Is there a bond in the 8kπ state of NeH¹⁰⁺?

An electron in ℝ³ has H = −½Δ − 10/r_A − 1/r_B in atomic units, with A and B fixed R apart. In ξ = (r_A+r_B)/R and η = (r_B−r_A)/R, the level that becomes 8k in the united atom, 8kπ, has axial angular momentum m = 1, no node in ξ and 6 nodes in η. With its energy E(R), does W = E + 10/R have a well, or dip under its limit at infinite R?

Bounds are rounded outwards (lower ones down, upper ones up), with distances after "good to" rounded up. The percentage and the limit on t come from the printed numbers, and are rounded down.

The levels 2pπ, 3dπ, … differ only in η nodes and never cross. At large R the first 6 go to A's n = 2 to 7, so 8kπ ends at −25/32 on A, with n = 8 and parabolic numbers n₁ = 0, n₂ = 6. There W ≈ −25/32 + 9/R − 36/(5R²) − 1224/(25R³) (uncertified), which repels at long range through the charges 1 and 9 of the fragments.

With E = −2p²/R², 2r_Ar_B(H−E) is the sum of X = −∂(ξ²−1)∂ + 1/(ξ²−1) + p²(ξ²−1) − 11Rξ on ξ > 1 and Y = −∂(1−η²)∂ + 1/(1−η²) + p²(1−η²) − 9Rη on |η| < 1. X's lowest eigenvalue α and Y's seventh β grow with p and cancel at the level, so 8kπ lies above a trial energy exactly when α + β > 0 there. On Laguerre and Legendre series, X and Y are diagonal plus a sum of squares. Dropping the squares beyond a cut gives exact floors under α and β, and zeroing the coefficients beyond it gives ceilings. At R = 16, cuts at N Laguerre and L Legendre terms give:
N | L | W ≥ | W ≤ | above −25/32?
2 | 10 | −3.013 | −0.090 | undecided
2 | 12 | −1.404 | −0.152 | undecided
2 | 14 | −0.914 | −0.206 | undecided
2 | 16 | −0.342 | −0.247 | yes
3 | 18 | −0.281 | −0.265 | yes
3 | 20 | −0.270 | −0.267 | yes

By the virial theorem the product RE falls as R grows, with slope −⟨−½Δ⟩. So a floor under E at R keeps W ≥ −25/32 inwards as far as (RE + 10)/(−25/32). From R = 60:
E(60) ≥ −0.801, so RW ≥ 60×(−0.801) + 10 = −38.06, good to 49.
E(49) ≥ −0.806, so RW ≥ 49×(−0.806) + 10 = −29.494, good to 38.
E(38) ≥ −0.814, so RW ≥ 38×(−0.814) + 10 = −20.932, good to 27.
E(27) ≥ −0.832, so RW ≥ 27×(−0.832) + 10 = −12.464, good to 16.
E(16) ≥ −0.893, so RW ≥ 16×(−0.893) + 10 = −4.288, good to 6.
E(6) ≥ −1.01, so RW ≥ 6×(−1.01) + 10 = 3.94, which isn't negative.
These 6 steps (50 ms) prove W ≥ −25/32 for all R ≤ 60. They exclude neither a well above −25/32 nor one beyond 60. The 9/R alone would allow steps of 9/(25/32) ≈ 11.5; the first is 11, and the shortest but the last 10.

At R = 16, E ≤ −0.8928 lies at least 0.111 under −25/32, which is at least 17.7% of the repulsion 10/16. Multiplying both charges by t and dividing R by t multiplies E by t² and the repulsion by t³, so 8kπ would dip under its limit for t < 0.177.